A waveguide of width 5 with three bulges

x | 0 | 6 | 7 | 11 | 15 | 21 | 24 | 25 | 26 | 28 | 29
ceiling | 5 | 7 | 9 | 6 | 7 | 10 | 10 | 8 | 10 | 9 | 9
floor | 0 | 1 | 0 | −1 | 0 | 1 | 0 | 1 | 2 | 3 | 4

Two hard walls run straight between these heights, and level beyond them. Bound the eigenvalues λₙ of −∇² below the continuum.

Bounds are rounded outwards (lower ones down, upper ones up), and all levels with the potential V are rounded down. Gaps and percentages come from the printed numbers.

The continuum's edge is π²/25 = 0.3947842. A cross-section of width w costs at least V = π²/w², so the lowest level of −f″ + Vf is a lower bound. Trial states f(x) times the local transverse ground state instead see W = V + (π²(a² + ab + b²)/3 + (a − b)²/4)/w², where a and b are the floor's and ceiling's slopes. So every level of −f″ + Wf is an upper bound (Born–Huang).

x | w | a, b | Ww²
0 to 6 | 5 to 6 | 1/6, 1/3 | 115π²/108 + 1/144 = 10.52
6 to 7 | 6 to 9 | −1, 2 | 2π² + 9/4 = 21.99
7 to 11 | 9 to 7 | −1/4, −3/4 | 61π²/48 + 1/16 = 12.61
11 to 15 | 7 | 1/4, 1/4 | 17π²/16 = 10.49
15 to 21 | 7 to 9 | 1/6, 1/2 | 121π²/108 + 1/36 = 11.09
21 to 24 | 9 to 10 | −1/3, 0 | 28π²/27 + 1/36 = 10.26
24 to 25 | 10 to 7 | 1, −2 | 2π² + 9/4 = 21.99
25 to 26 | 7 to 8 | 1, 2 | 10π²/3 + 1/4 = 33.15
26 to 28 | 8 to 6 | 1/2, −1/2 | 13π²/12 + 1/4 = 10.94
28 to 29 | 6 to 5 | 1, 0 | 4π²/3 + 1/4 = 13.41

At the energy edge − κ², the solution that decays on the left starts with f′/f = κ. By Sturm, a level lies lower exactly if f has a node or ends with f′/f < −κ. In unit steps, integrate with each step's least V at κ = 0.5, and with its largest W at κ = 0.43. The integration carries unrounded values.

to x | w there | least V | f′/f | largest W | f′/f
1 | 31/6 | 0.370 | 0.484 | 0.421 | 0.447
2 | 16/3 | 0.347 | 0.463 | 0.394 | 0.437
3 | 11/2 | 0.326 | 0.442 | 0.370 | 0.416
4 | 17/3 | 0.307 | 0.420 | 0.348 | 0.392
5 | 35/6 | 0.290 | 0.399 | 0.327 | 0.367
6 | 6 | 0.274 | 0.378 | 0.309 | 0.341
7 | 9 | 0.122 | 0.257 | 0.611 | 0.535
8 | 17/2 | 0.122 | 0.186 | 0.174 | 0.324
9 | 8 | 0.137 | 0.150 | 0.197 | 0.234
10 | 15/2 | 0.154 | 0.138 | 0.224 | 0.202
11 | 7 | 0.175 | 0.148 | 0.257 | 0.207
12 | 7 | 0.201 | 0.178 | 0.214 | 0.175
13 | 7 | 0.201 | 0.199 | 0.214 | 0.152
14 | 7 | 0.201 | 0.213 | 0.214 | 0.136
15 | 7 | 0.201 | 0.222 | 0.214 | 0.123
16 | 22/3 | 0.184 | 0.214 | 0.226 | 0.124
17 | 23/3 | 0.168 | 0.195 | 0.206 | 0.107
18 | 8 | 0.154 | 0.171 | 0.189 | 0.077
19 | 25/3 | 0.142 | 0.144 | 0.173 | 0.037
20 | 26/3 | 0.131 | 0.114 | 0.160 | −0.013
21 | 9 | 0.122 | 0.082 | 0.148 | −0.078
22 | 28/3 | 0.113 | 0.046 | 0.127 | −0.178
23 | 29/3 | 0.106 | 0.006 | 0.118 | −0.334
24 | 10 | 0.099 | −0.041 | 0.110 | −0.669
25 | 7 | 0.099 | −0.091 | 0.449 | −1.177
26 | 8 | 0.154 | −0.090 | 0.677 | node
27 | 7 | 0.154 | −0.089 | 0.223 | –
28 | 6 | 0.201 | −0.036 | 0.304 | –
29 | 5 | 0.274 | 0.091 | 0.536 | –

The first ends above −0.5 with no node, so no level is below 0.1447. The second has a node, so λ₁ ≤ 0.2099. These and finer steps give these levels, where with V only the first is a bound:

step | levels with V | with W
1 | 0.1553, 0.2058, 0.2654, 0.3489 | 0.2060, 0.2786, 0.3701
1/4 | 0.1623, 0.2140, 0.2763, 0.3579 | 0.1982, 0.2662, 0.3485
1/32 | 0.1645, 0.2167, 0.2799, 0.3608 | 0.1960, 0.2627, 0.3428

Cutting off a lead 1.5 widths down with a Robin wall of coefficient κ leaves a tail that costs at least its threshold minus κ². So λₙ is at least the smaller of that and the cut region's n-th level, which finite elements bound by Lehmann–Goerisch. The same functions, with tails that decay at the rate κ, give upper bounds. Binding is the edge minus the upper bound.

n | κ | lower | upper | binding/edge | gap/binding
1 | 0.4608 | 0.182357 | 0.182367 | 53.8% | 0.0047%
2 | 0.3957 | 0.238143 | 0.238151 | 39.7% | 0.0051%
3 | 0.2955 | 0.307396 | 0.307416 | 22.1% | 0.023%
4 | 0.1307 | 0.377640 | 0.377669 | 4.34% | 0.17%

Neumann cuts at x = 0 and 29 leave level 5 at or above 0.4253, so exactly four levels lie below the edge. Of the binding energies of the first four, in steps of 1/32, V gives 108%, 114%, 131% and 199%, and W gives 94%, 84%, 60% and nothing.